Bound states of a waveguide junction with three leads

· · · A · ·
← B C D E ·
· F · G H I
· J K L · ·
· ↓ · M N ·
· · · · ↓ ·

A to N are unit squares. Each arrow continues its row or column to infinity. With hard walls, bound the eigenvalues λₙ of −∇² below the continuum.

Bounds are rounded outwards (lower ones down, upper ones up). Gaps and binding energies come from the printed numbers.

The leads are 1 wide, so the continuum's edge is π² = 9.869604. Cutting off the leads and separating these pieces, with Neumann conditions on all sides that aren't entirely wall, can only lower any level that lies below the edge:

piece | size | hard on | levels/π²
A | 1×1 | left, right, top | too high: 1 + (1/2)² = 5/4
B | 1×1 | top | 0 + (1/2)² = 1/4; too high: 1 + (1/2)² = 5/4
C | 1×1 | bottom, top | too high: 0 + 1 = 1
DG | 1×2 | no side | 0 + 0 = 0; 0 + (1/2)² = 1/4; too high: 0 + 1 = 1
EH | 1×2 | bottom, top | 0 + (1/2)² = 1/4; too high: 0 + 1 = 1
F | 1×1 | left, right | too high: 1 + 0 = 1
I | 1×1 | right, bottom, top | too high: (1/2)² + 1 = 5/4
JKL | 3×1 | left, right | (1/3)² + 0 = 1/9; (2/3)² + 0 = 4/9; too high: 1 + 0 = 1
MN | 2×1 | left, right | (1/2)² + 0 = 1/4; too high: 1 + 0 = 1

With seven values below 1, at most seven levels lie there. Hard walls around DEGH (2×2, with 1/2) prove at least one.

Cut each lead off. A hard wall at the cut raises the levels. A Robin wall with the coefficient κ = √(t − ε), where t is that lead's threshold, can only lower any level that lies below the energy ε. With ε at the edge, finite elements (Lehmann–Goerisch from below, Ritz from above) bracket the count:

lead kept, in widths | Robin levels ≥ | hard levels ≤ | count | time
0 | 4.016, 6.775, 7.082, 7.452, 8.129, 8.710, 10.90 | 4.017, 7.496, 8.151, 9.087, 10.05 | 4 to 6 | 0.4 s
1/2 | 4.016, 7.283, 7.551, 8.092, 8.287, 9.024, 10.83 | 4.017, 7.380, 7.847, 8.335, 8.755, 9.604, 11.18 | 6 | 0.5 s
3/2 | 4.016, 7.333, 7.681, 8.218, 8.414, 9.179, 10.57 | 4.017, 7.339, 7.698, 8.237, 8.456, 9.281, 10.93 | 6 | 0.6 s

Putting ε at each level gives the lower bounds below, and trial tails that decay at the rate κ give the upper ones. Binding is the edge minus the upper bound.

n | κ | lower | upper | binding/edge | gap/binding
1 | 2.419 | 4.01646 | 4.01650 | 59.3% | 0.00068%
2 | 1.591 | 7.33609 | 7.33629 | 25.7% | 0.0079%
3 | 1.476 | 7.68923 | 7.68945 | 22.1% | 0.010%
4 | 1.281 | 8.22759 | 8.22797 | 16.6% | 0.023%
5 | 1.198 | 8.43333 | 8.43385 | 14.5% | 0.036%
6 | 0.8031 | 9.22406 | 9.22432 | 6.54% | 0.040%

So exactly six levels lie below the edge. The maps give the trial probabilities in percent (uncertified), with the sign of ψ, or ± where both signs matter.

n = 1, with under 1% in the leads:
 ·  ·  1  ·  ·
<1  1 32 19  ·
<1  · 24 21  1
<1 <1  1  ·  ·
 ·  · <1 <1  ·

n = 2, with 2% in the leads:
  ·   ·  −1   ·   ·
 <1  <1  −5  −1   ·
 +2   ·  +7  <1  <1
+10 +14 +38   ·   ·
  ·   · +15  +5   ·

n = 3, with 8% in the leads:
  ·   ·  +1   ·   ·
+33 +10  +8  ±1   ·
+14   ·  −2  −4  <1
+14  +2  −2   ·   ·
  ·   ·  −1  <1   ·

n = 4, with 6% in the leads:
  ·   ·  −3   ·   ·
 <1  −5 −17  +3   ·
 +3   ·  ±1 +16  +2
+18  ±3  −6   ·   ·
  ·   · −10  −7   ·

n = 5, with 13% in the leads:
  ·   ·  −2   ·   ·
+29  ±3 −12  ±1   ·
 ±5   ·  ±2  +8  +1
−19  −5  <1   ·   ·
  ·   ·  <1  <1   ·

n = 6, with 21% in the leads:
  ·   ·  <1   ·   ·
 <1  <1  ±1  +4   ·
 <1   ·  −9  +4  +1
 +2  −3 −12   ·   ·
  ·   · +11 +32   ·